Certified correlations of a spin-(3/2, 1, ½, ½) Heisenberg branched chain with four sites and two pendant spins per cell

Each cell n ∈ ℤ has spins aₙ, bₙ, cₙ and dₙ of lengths 3/2, 1, ½ and ½ (ħ = 1), and

H = Σₙ [aₙ·bₙ − 2 aₙ·aₙ₊₁ + bₙ·cₙ + bₙ·dₙ].

Bound the mean of O = (aₙ·bₙ)², averaged over n, in every ground state, and then other correlations.

Bounds, including those on probabilities, are rounded outwards (lower ones down, upper ones up). Widths and probabilities come from the printed bounds.

The spectrum of O runs from 1 to 6.25. A matrix-product state of bond dimension χ = 48 has energy at most U = −7.639 per cell. A ground state of H is a trial state for H + tΣₙO, so if that operator's energy is at least L(t), then t⟨O⟩ ≥ L(t) − U.

For t = 0.25, that operator is the sum of the translates of

K = a₁·b₁ − 2 a₁·a₂ + b₁·c₁ + b₁·d₁ + 0.25 (a₁·b₁)².

The lowest sectors of K begin at −6.050 for total spin 2, −6.7842 for 3 and −4.986 for 4. So ⟨O⟩ ≥ (−6.785 + 7.639)/0.25 ≥ 3.416.

For t = −0.5, take

K = a₁·b₁ − 2 a₁·a₂ + b₁·c₁ + b₁·d₁ − 0.5 (a₁·b₁)².

The lowest sectors of K begin at −8.399 for total spin 1, −9.298 for 2 and −10.2105 for 3. So ⟨O⟩ ≤ (−10.211 + 7.639)/(−0.5) ≤ 5.144.

Averaged over translations, any state's density matrix on the consecutive sites a₁, b₁, c₁, d₁, a₂, b₂, c₂, d₂ (written a₁…d₂) has equal marginals on its first and last four spins. Minimizing the energy over all such matrices, at round values of t picked with hindsight from the optimization below, gives:

t | L(t) | ⟨O⟩
−1 | −12.707 | ≤ 5.068
−0.5 | −10.081 | ≤ 4.884
−0.2 | −8.6302 | ≤ 4.956
0.1 | −7.3317 | ≥ 3.073
0.2 | −6.9441 | ≥ 3.474
0.5 | −5.953 | ≥ 3.372

With t optimized for each side (in places only coarsely), and shown rounded, the interval closes as follows. Each row rests on separate certificates, which are not printed. Widths are fractions of the operator's spectral range.

best cluster tried of each length, by L(0) | L(0) | best t found (lower, upper) | ⟨O⟩ | width | time
a₁…a₂ | −7.784 | 0.3006, −0.404 | 3.436 to 5.136 | 32% | 0.5 s
a₁…b₂ | −7.784 | 0.2998, −0.5046 | 3.444 to 5.052 | 31% | 0.3 s
d₁…b₃ | −7.773 | 0.2943, −0.479 | 3.453 to 5.003 | 30% | 0.3 s
a₁…d₂ | −7.744 | 0.279, −0.36426 | 3.519 to 4.859 | 26% | 0.7 s

Without any U, a₁…d₂ allows 1 to 6.25; with U = −6.99999 (χ = 1), 2.238 to 5.660; with U = −7.548 (χ = 2), 3.240 to 5.063; with U = −7.62 (χ = 4), 3.454 to 4.909.

The same method bounds other means. The last two columns, from the density matrix that gives L(0) and from the trial state, are uncertified.

operator | spectral range | proved on a₁…d₂ | width | at L(0) | trial state
aₙ·bₙ | 4 | −2.050 to −1.428 | 16% | −1.791 | −1.689
aₙ·aₙ₊₁ | 6 | 2.118 to 2.25 | 2.2% | 2.225 | 2.195
bₙ·cₙ | 1.5 | −0.931 to −0.488 | 30% | −0.751 | −0.780
(aₙ·bₙ)² | 5.25 | 3.519 to 4.859 | 26% | 4.234 | 4.046
cₙ·dₙ | 1 | 0.160 to 0.25 | 9.0% | 0.250 | 0.250
dₙ·aₙ₊₁ | 2 | 0.470 to 0.75 | 14% | 0.685 | 0.654
aₙ·cₙ | 2 | 0.531 to 0.75 | 11% | 0.722 | 0.709
dₙ·bₙ₊₁ | 1.5 | −0.653 to −0.066 | 39% | −0.371 | −0.361
bₙ·aₙ₊₁ | 4 | −1.820 to −1.148 | 17% | −1.539 | −1.356

These averages over n have consequences. The spins bₙ and cₙ add up to ½ with mean probability 65.8 to 95.4%.